The spin of six strongly repelling electrons on a seven-site cluster with 13 bonds

The seven sites have one orbital each, and the 13 bonds are 1–2–…–7, 1–7, 2–4, 2–5, 2–7, 3–5, 3–7 and 4–7. The Hamiltonian is H = −t Σ hᵢⱼ + U Σ nᵢ↑nᵢ↓, where hᵢⱼ = Σσ (c†ᵢσ cⱼσ + h.c.) hops along a bond. Here t = −1, so energies are in units of |t|.

This finite Hubbard model holds six electrons, and E(S) is its lowest energy with total spin S. Which spin does the ground state have at large U, and from which U on can that be proved?

Each U that suffices for the proof is rounded up, as are bounds marked ≤, and any U up to which a trial state wins is rounded down. Ratios and percentages come from the printed numbers.

The one-electron levels are −2.33473, −1.55334, −1, −0.37982, 0.45560, 0.79288 and 4.01941. The fully polarized state fills the lowest six, for an energy of −4.0194 at any U. There is one hole, and the product of the matrix elements −t is positive around every loop, so Nagaoka's theorem puts that state among the lowest at U = ∞. Let T be the hopping, P project on states with no doubly occupied site, and Q = 1 − P. At U = ∞ only PTP is left.

S | multiplets in P | in Q | lowest of T | lowest of PTP
0 | 35 | 455 | −9.7761 | −3.38337
1 | 63 | 525 | −9.1560 | −3.81707
2 | 35 | 105 | −7.1470 | −3.94086
3 | 7 | 0 | −4.0194 | −4.01941

The septet wins at U = ∞, and since that state feels no repulsion, its energy E* ≈ −4.01941 is an upper bound at every U. For another spin, let γ be the height of PTP above E*, and κ the depth of T below E*, so that Q(H − E*)Q ≥ U − κ. With B = QTP, the Schur complement shows that this spin lies above E* once U > κ + ‖B(PTP − E*)⁻¹B†‖, and more crudely once U > κ + ‖B‖²/γ. For S = 2 the crude value is about 3.1276 + 17.19/0.07855. Keeping all of QHQ gives the exact U at which the spin passes E*. Each value is rounded up and verified (0.3 s in all), and covers every larger U.

S | κ | γ | ‖B‖² | U that suffices: crude | with the resolvent | with all of QHQ
0 | 5.7567 | 0.63604 | 25.57 | 46.0 | 22.7 | 15.6
1 | 5.1366 | 0.20234 | 24.19 | 125 | 48.2 | 42
2 | 3.1276 | 0.07855 | 17.19 | 222 | 54.3 | 50.2

So the ground state is a septet for every U ≥ 50.2. The crude test asks for 4.4 times that, and the resolvent for 1.08 times. Trial states show where full polarization fails. Moving the top electron to the lowest orbital with its spin reversed gains 3.1276, and costs U times the double occupancy Σ⟨nᵢ↑⟩⟨nᵢ↓⟩ = 0.4788×0.0350 + 0.7479×0.0195 + 2×0.7797×0.0782 + 0.6052×0.2461 + 0.9285×0.2109 + 0.6803×0.3320 ≈ 0.724. A Gutzwiller factor g on the doubly occupied amplitudes trades one for the other.

g | ⟨T⟩ − E* ≤ | double occupancy ≤ | beats E* for U <
1 | −3.1276 | 0.72398 | 4.32
0.7 | −2.9507 | 0.56241 | 5.24
0.5 | −2.4493 | 0.39604 | 6.18
0.3 | −1.3469 | 0.19098 | 7.05
0.2 | −0.5258 | 0.09496 | 5.53
0.1 | 0.4177 | 0.02556 | never

The best state with one reversed spin beats E* up to U = 50.1. The threshold for full polarization therefore lies between 50.1 and 50.2. The table's best Gutzwiller state gets to 14% of the latter. Uncertified values of E(S) − E*, for the spins that depend on U, are:

U | S = 0 | S = 1 | S = 2
2 | −3.338 | −3.187 | −1.897
5 | −1.369 | −1.573 | −0.887
10 | −0.353 | −0.680 | −0.388
20 | 0.139 | −0.229 | −0.140
50 | 0.437 | 0.033 | −0.0002
100 | 0.536 | 0.118 | 0.040
200 | 0.586 | 0.160 | 0.060

Other electron numbers N < 7 go the same way.

N | E* | other S | κ | γ | ‖B‖² | U with the resolvent | with all of QHQ
2 | −3.8881 (S = 1) | 0 | 0.7814 | 0.1951 | 16.72 | 15 | 10.3
3 | −4.9450 (S = 1/2) | 3/2 | −0.0569 | 0.0569 | 0.00 | 0 | 0
4 | −5.5414 (S = 1) | 0 | 2.2347 | 0.2213 | 23.07 | 30.9 | 25.5
4 | the same | 2 | −0.2735 | 0.2735 | 0.00 | 0 | 0
5 | −5.1976 (S = 3/2) | 1/2 | 3.5785 | 0.0967 | 24.00 | 88.6 | 83
5 | the same | 5/2 | −0.3853 | 0.3853 | 0.00 | 0 | 0